The Hartree–Fock weight in dibenzo-p-dioxin, from energy moments

Dibenzo-p-dioxin, C₁₂H₈O₂, has the SMILES c1ccc2c(c1)Oc1ccccc1O2, whose order numbers its heavy atoms. It is held planar, with these (y, z) in Å and their images under y → −y and z → −z: C1 (0.70, 3.59), C3 (−1.40, 2.38), C4 (−0.70, 1.17), O7 (1.43, 0). Hydrogens lie on the outer bisectors, with C–H = 1.09 Å. Ĥ is the Coulomb Hamiltonian of 16 π electrons (80 more are frozen) in 11 orbitals: π₁² π₂² π₃² π₄² π₅² π₆² π₇² π₈² of Hartree–Fock (RHF) in 6-31G, and the lowest 3 of the 6 virtual π combinations closest to the STO-3G space. Its rounded integrals define a finite-basis problem, not the continuum one. Energies are in mEh, with totals counted from E(RHF) = −608.546 Eh. The Fock levels are π₁ −667 (26% each on O14 and O7), π₂ −600 (41% each on O14 and O7), π₃ −525, π₄ −471, π₅ −357, π₆ −356, π₇ −329, π₈ −294 (14% each on O14 and O7), π₉ 194, π₁₀ 213 and π₁₁ 220. Percentages are uncertified weights of orbitals on atoms and, below, of vectors in excitations i → a of the RHF determinant (only the largest are listed).

ψ is the lowest of 2335 ¹Ag states (in D₂h), with energy E₀. Bound w = |⟨Φ|ψ⟩|², for the RHF determinant Φ, from its Lanczos coefficients a_k (diagonal) and b_k, which encode its energy moments, and a sharp floor under the second level. Bounds are rounded outwards. Widths are taken from the printed bounds; other table entries, intermediate steps and diagnostics use unrounded values.

As exceptions, (V/D)², the share of the variance and the share of the slack come from the printed numbers.

The second ¹Ag level (48% π₈ → π₁₁), rounded down, is β = 256. A verified Cholesky factorization of Ĥ − β plus a rank-one term proves that only ψ lies below it (this step needs the whole matrix, and is not timed below). So w is Φ's whole weight below 256. These are the heaviest excitations in ψ, each with the norm V and mean energy D of its part of ĤΦ, and the first-order weight (V/D)² (all uncertified):
excitation | coupling V | energy D | (V/D)² | weight in ψ
π₆ π₇ → π₁₀ π₁₁ | 81 | 992 | 0.0067 | 0.013
π₆ π₈ → π₉ π₁₁ | 53 | 754 | 0.0049 | 0.0049
π₅ π₆ → π₉ π₁₀ | 58 | 829 | 0.0049 | 0.0047
π₇² → π₁₀² | 42 | 739 | 0.0032 | 0.0038
π₇ π₈ → π₉ π₁₀ | 40 | 698 | 0.0033 | 0.0038

Their V² make up 39% of the variance, b₁² = 203.76². With a₁ = 0, Cantelli's inequality gives w ≥ 256²/(256² + 203.76²) ≈ 0.612. Next, a₂ = 900.84, so the Ritz values are 450.42 ∓ √(450.42² + 203.76²) = −43.94 and 944.78. As E₀ is below the first, averaging (Ĥ − 944.78)² in Φ gives w ≤ (203.76² + 944.78²)/988.72² ≈ 0.956 (Gauss). For the other side, the pivots of the Lanczos matrix minus β start from d₁ = −256, with d₂ = 900.84 − 256 + 203.76²/256 = 807.0. Closing the chain with a* = β + b₂²/d₂ = 256 + 355.23²/807.0 = 412.4 makes β an eigenvalue, with the levels −59.9, 256 and 1117.1 (Gauss–Radau) and the lowest eigenvector (1, −0.2938, 0.2210). No spectrum with these moments has less weight below β (Chebyshev–Markov–Stieltjes), so w ≥ 1/(1 + 0.2938² + 0.2210²) ≈ 0.880.

Repeating this for 8 steps (32 ms to find a_k and b_k), the lowest levels also enclose E₀ (Lehmann, Ritz). The last column uses the uncertified w = 0.93978:
k | a_k | b_k | d_k | a* | E₀ ≥ | E₀ ≤ | w ≥ | w ≤ | width/(1 − w)
1 | 0 | 204 | −256 | 94 | −162.2 | 0 | 0.612 | 1 | 6.4
2 | 901 | 355 | 807 | 412 | −59.9 | −43.9 | 0.880 | 0.956 | 1.3
3 | 1402 | 583 | 989 | 600 | −50.9 | −48.1 | 0.926 | 0.945 | 0.32
4 | 1654 | 728 | 1054 | 759 | −49.53 | −48.91 | 0.9361 | 0.9410 | 0.081
5 | 2221 | 869 | 1462 | 772 | −49.19 | −49.05 | 0.9388 | 0.9401 | 0.022
6 | 2385 | 1138 | 1613 | 1059 | −49.119 | −49.081 | 0.93951 | 0.93990 | 0.0065
7 | 2595 | 1090 | 1537 | 1029 | −49.101 | −49.090 | 0.93970 | 0.93983 | 0.0022
8 | 2434 | 1210 | 1405 | 1298 | −49.0968 | −49.0930 | 0.939750 | 0.939799 | 0.00081

At k = 3, 73% of the slack is in the lower bound, whose spectrum puts 0.029 at 256. The true second level has 8.9×10⁻⁵, and the heaviest excited levels have 0.017 at 573 (30% π₅ π₇ → π₉ π₁₁), 0.0025 at 595 (17% π₇² → π₉²) and 0.0026 at 657 (15% π₁ → π₁₁), uncertified. Lowering β to 103 or 12 would leave w ≥ 0.891 or 0.721. Knowing E₀ = −49.09 would give Eckart's w ≥ 256/305.09 ≈ 0.839, and Gordon's w ≤ 1/(1 + (49.09/203.76)²) ≈ 0.946, and then [0.929, 0.941] at k = 2, [0.9380, 0.9400] at k = 3 and [0.93942, 0.93983] at k = 4.